The second gap of the optical superlattice −cos 6x + 4 cos 8x

An atom on the infinite line has H = −d²/dx² + V with V = −cos 6x + 4 cos 8x, of period π, in recoil units. Bound the gap between bands 2 and 3.

Bounds are rounded outwards (lower ones down, upper ones up). Percentages, and bounds on the gap for this V, come from the printed numbers.

V is even, so by Floquet theory gap n lies between the levels aₙ and bₙ that grow out of cos nx and sin nx. Here they are a₂ and b₂, of period π. Subdividing the period proves V ≥ v = −4.74, against −5 from the amplitudes alone.

a₂ is the second level among 1, cos 2x, cos 4x, …, where
V × 1 = −cos 6x + 4 cos 8x
V cos 2x = −0.5 cos 4x + 2 cos 6x − 0.5 cos 8x + 2 cos 10x
V cos 4x = −0.5 cos 2x + 2 cos 4x − 0.5 cos 10x + 2 cos 12x
V cos 6x = −0.5 + 2 cos 2x − 0.5 cos 12x + 2 cos 14x
V cos 8x = 2 − 0.5 cos 2x − 0.5 cos 14x + 2 cos 16x
Twice the mean of f(H − E)g, for f and g up to cos 8x, is the matrix

  [−2E, 0, 0, −1, 4]
  [0, 4 − E, −0.5, 2, −0.5]
  [0, −0.5, 18 − E, 0, 0]
  [−1, 2, 0, 36 − E, 0]
  [4, −0.5, 0, 0, 64 − E]

At E = 3.855 its pivots in Gaussian elimination (exact in sign) are −7.71, 0.145, 12.4, 0.859 and −2.36. As two are negative, min–max gives a₂ < 3.855. On the omitted waves H − E ≥ q² + v − E, where q ≥ 10 is the wave number. So the Schur complement is at least the matrix minus Σ uuᵀ/(q² + v − E), with u each wave's column of couplings. For the lower bound take E = 3.811:

omitted | u | denominator
cos 10x | (0, 2, −0.5, 0, 0) | 100 − 4.74 − 3.811 = 91.449
cos 12x | (0, 0, 2, −0.5, 0) | 144 − 4.74 − 3.811 = 135.449
cos 14x | (0, 0, 0, 2, −0.5) | 196 − 4.74 − 3.811 = 187.449
cos 16x | (0, 0, 0, 0, 2) | 256 − 4.74 − 3.811 = 247.449

The entries that change are
(2, 2): 0.189 − 4/91.449 ≈ 0.14526
(2, 3): −0.5 + 1/91.449 ≈ −0.48906
(3, 3): 14.189 − 0.25/91.449 − 4/135.449 ≈ 14.15673
(3, 4): 0 + 1/135.449 ≈ 0.00738
(4, 4): 32.189 − 0.25/135.449 − 4/187.449 ≈ 32.16582
(4, 5): 0 + 1/187.449 ≈ 0.00533
(5, 5): 60.189 − 0.25/187.449 − 4/247.449 ≈ 60.17150

The pivots become −7.62, 0.145, 12.5, 1.13 and 13.4. As only one is negative, a₂ ≥ 3.811.

b₂ is the lowest level among sin 2x, sin 4x, sin 6x, …, where
V sin 2x = 0.5 sin 4x − 2 sin 6x − 0.5 sin 8x + 2 sin 10x
V sin 4x = 0.5 sin 2x − 2 sin 4x − 0.5 sin 10x + 2 sin 12x
V sin 6x = −2 sin 2x − 0.5 sin 12x + 2 sin 14x
V sin 8x = −0.5 sin 2x − 0.5 sin 14x + 2 sin 16x
V sin 10x = 2 sin 2x − 0.5 sin 4x − 0.5 sin 16x + 2 sin 18x
Up to sin 10x the matrix is

  [4 − E, 0.5, −2, −0.5, 2]
  [0.5, 14 − E, 0, 0, −0.5]
  [−2, 0, 36 − E, 0, 0]
  [−0.5, 0, 0, 64 − E, 0]
  [2, −0.5, 0, 0, 100 − E]

At E = 3.805 its pivots are 0.195, 8.91, 8.73, 54.8 and −1.23. As one is negative, b₂ < 3.805. For the lower bound take E = 3.804:

omitted | u | denominator
sin 12x | (0, 2, −0.5, 0, 0) | 144 − 4.74 − 3.804 = 135.456
sin 14x | (0, 0, 2, −0.5, 0) | 196 − 4.74 − 3.804 = 187.456
sin 16x | (0, 0, 0, 2, −0.5) | 256 − 4.74 − 3.804 = 247.456
sin 18x | (0, 0, 0, 0, 2) | 324 − 4.74 − 3.804 = 315.456

The entries that change are
(2, 2): 10.196 − 4/135.456 ≈ 10.1665
(2, 3): 0 + 1/135.456 ≈ 0.0074
(3, 3): 32.196 − 0.25/135.456 − 4/187.456 ≈ 32.1728
(3, 4): 0 + 1/187.456 ≈ 0.0053
(4, 4): 60.196 − 0.25/187.456 − 4/247.456 ≈ 60.1785
(4, 5): 0 + 1/247.456 ≈ 0.0040
(5, 5): 96.196 − 0.25/247.456 − 4/315.456 ≈ 96.1823

The pivots become 0.196, 8.89, 8.83, 54.9 and 0.576. As none is negative, b₂ ≥ 3.804.

So 0.006 ≤ a₂ − b₂ ≤ 0.051. With other numbers of waves in each sector:

waves | b₂ | a₂ | uncertainty/gap | time
2 | [3.78, 3.98] | [3.77, 4.01] | 4488% | 3 ms
3 | [3.801, 3.851] | [3.79, 3.99] | 2550% | 2 ms
4 | [3.802, 3.847] | [3.811, 3.859] | 949% | 2 ms
5 | [3.80425, 3.80447] | [3.811, 3.855] | 451% | 2 ms
6 | [3.804259, 3.804345] | [3.81406, 3.81423] | 2.6% | 3 ms
7 | [3.8042612, 3.8042699] | [3.814063, 3.814158] | 1.1% | 2 ms
8 | [3.8042612, 3.8042670] | [3.8140652, 3.8140732] | 0.14% | 2 ms
9 | [3.80426134, 3.80426137] | [3.8140653, 3.8140707] | 0.055% | 2 ms
10 | [3.80426134, 3.80426135] | [3.81406540, 3.81406542] | 0.00031% | 2 ms

The gap therefore lies in [0.00980405, 0.00980408]. Against a₂ ≈ 3.81407, the upper bound from five waves, 3.85488, is 0.04081 too high and the lower one, 3.81196, is 0.00211 too low. Using the smallest denominator throughout would leave it 0.00224 too low. Aronszajn's projection of V − v on the same waves leaves it 0.00160 too low.

No sum of the steps 6 and 8 takes wave number −2 to 2, so this gap opens only through scattering that includes a backward step.

Changing one amplitude:

amplitude of cos 8x | a₂ − b₂
−4 | [−0.00754, −0.00753]
0 | 0, as the period shortens
2 | [0.00460, 0.00461]
4 | [0.00980, 0.00981]
8 | [0.0220, 0.0221]
12 | [0.0368, 0.0369]